Stability against breakup of charges (−1, +2, +2, −1, −1) of masses (10, 1.5, 1.5, 1, 1)

Five point charges move in continuous three-dimensional space, with H = Σ pᵢ²/2mᵢ + Σᵢ<ⱼ qᵢqⱼ/rᵢⱼ and ħ = 1. Particles 1 to 5 have charges −1, +2, +2, −1, −1 and masses 10, 1.5, 1.5, 1, 1. E is the bottom of the spectrum, at zero total momentum, with identical particles symmetric in space. Labels such as 12 name groups of particles. Is there a bound state, and by how much?

All bounds are rounded outwards (lower ones down, upper ones up), with T and the required −V rounded up. Percentages come from the printed numbers and, except the first trial function's, are rounded down.

By the HVZ theorem the continuum starts at the lowest breakup into two fragments. A trial energy proves binding only against lower bounds on those. A fragment with no attraction counts as 0, and a pair with attraction −g/r and ν = 1/mᵢ + 1/mⱼ has −g²/(2ν). Triples are bounded below by a verified local energy (Barta) or by their pairs, and quadruples by a splitting into triples. Upper bounds come from Gaussians or from their own breakups. Rounded outwards:
12, 13: g = 2, ν = 23/30, energy [−2.6087, −2.6086]
24, 25, 34, 35: g = 2, ν = 5/3, energy −1.2
123: [−2.6131, −2.6086], not shown to be below its pair 12
124, 125, 134, 135: [−3.0574, −3.0513], at least 16% below its pair 12
234, 235: [−1.2023, −1.2000], not shown to be below its pair 24
245, 345: [−1.7514, −1.7482], at least 45% below its pair 24
1234, 1235: [−4.1424, −3.8086]
1245, 1345: [−3.1589, −3.0764]
2345: [−2.4980, −2.4000]

The breakups, up to symmetry, are:
fragments | their charges | energy
245 + 13 | 0, +1 | [−4.3601, −4.3568]
124 + 35 | 0, +1 | [−4.2574, −4.2513]
1234 + 5 | +2, −1 | [−4.1424, −3.8086]
1245 + 3 | −1, +2 | [−3.1589, −3.0764]
123 + 45 | +3, −2 | [−2.6131, −2.6086]
2345 + 1 | +2, −1 | [−2.4980, −2.4000]
234 + 15 | +3, −2 | [−1.2023, −1.2000]
145 + 23 | −3, +4 | 0
The lowest is 245 + 13.

A first trial function is exp(−Σ aᵢⱼrᵢⱼ²), with a₁₂ = a₁₃ = 0.43, a₂₄ = a₂₅ = a₃₄ = a₃₅ = 0.16 and the rest zero. Its kinetic energy is (3/2)Σaν ≈ (3/2)(2 × 0.43 × 23/30 + 4 × 0.16 × 5/3) ≈ 2.59. Each ⟨1/r⟩ is √(8/(πΩ)), where Ω is the pair's resistance in a network of conductances aᵢⱼ: Ω₁₂ = Ω₁₃ = 1.829, Ω₁₄ = Ω₁₅ = 4.288, Ω₂₃ = 2.667, Ω₂₄ = Ω₂₅ = Ω₃₄ = Ω₃₅ = 3.792, Ω₄₅ = 6.250. The potential energy is −4 × 1.180 + 2 × 0.7706 + 4 × 0.9771 − 8 × 0.8195 + 0.6383 ≈ −5.19. The total, about −2.60, is 40% short of −4.3601.

Sums of such Gaussians, symmetrized and with every aᵢⱼ locally optimized as a random search adds terms, under a growing cap on their widths, give in ball arithmetic the upper bounds U. Margins are relative, and rounded down.
Gaussians | U | margin below −4.3601 | below −4.3568 (no proof) | seconds
1 | −3.75 | −14.0% | −14.0% | 0.08
4 | −4.27 | −2.07% | −2.00% | 0.4
12 | −4.45 | 2.06% | 2.13% | 1.1
35 | −4.5122 | 3.48% | 3.56% | 2.8
100 | −4.5229 | 3.73% | 3.81% | 8.3
300 | −4.5247 | 3.77% | 3.85% | 48

U first passes −4.3601 with 12 Gaussians. The system is bound, by at least 0.164. A separate splitting of H into triples gives E ≥ −6.007, so the binding energy is at most 1.66.

In the last trial state (⟨1/r⟩ is rounded so as to raise the energy, and ⟨r⟩ is uncertified):
pairs | qᵢqⱼ | ⟨1/r⟩ | ⟨r⟩ | ⟨r⟩ of the pair alone
12, 13 | −2 | 1.6470 | 1.16 | 0.575
14, 15 | +1 | 0.81302 | 1.68 | –
23 | +4 | 0.67755 | 1.86 | –
24, 25, 34, 35 | −2 | 0.93311 | 1.61 | 1.25
45 | +1 | 0.66734 | 1.96 | –
Its potential energy is thus V ≤ −9.0493, and its kinetic energy is found to be T ≤ 3.3387/m₁ + 2.0882/m₂ + 2.0882/m₃ + 0.70336/m₄ + 0.70336/m₅. For other masses the same state, best dilated, gives E ≤ −V²/(4T). That proves binding if it's below each breakup whose fragments don't have opposite charges, since a 1/r tail binds any that do. For a fragment of three or more, lighter particles keep the lower bound, and ones f times as heavy at worst multiply it by f. For example:
change | T | E ≤ | those breakups ≥ | verdict
m₁ × 0.8 | 4.6084 | −4.442 | −4.278 (12 + 345) | bound
m₁ × 1.25 | 4.4581 | −4.592 | −5.022 (124 + 35) | undecided
m₂ × 0.8 | 4.8729 | −4.201 | −4.361 (13 + 245) | undecided
m₂ × 1.25 | 4.2465 | −4.821 | −5.022 (124 + 35) | undecided
m₄ × 0.8 | 4.7007 | −4.355 | −4.361 (12 + 345) | undecided
m₄ × 1.25 | 4.3842 | −4.669 | −5.022 (124 + 35) | undecided
m₂ and m₃ × 0.8 | 5.2210 | −3.921 | −4.149 (124 + 35) | undecided
m₂ and m₃ × 1.25 | 3.9681 | −5.159 | −5.348 (12 + 345) | undecided
m₄ and m₅ × 0.8 | 4.8766 | −4.198 | −4.361 (12 + 345) | undecided
m₄ and m₅ × 1.25 | 4.2436 | −4.824 | −5.186 (124 + 35) | undecided
At the original masses it's enough that −V ≥ 8.8835 > √(4 × 4.5249 × 4.3601). The repulsions add up to at most 5.004 and can only raise thresholds, so they could all be 3.3% stronger.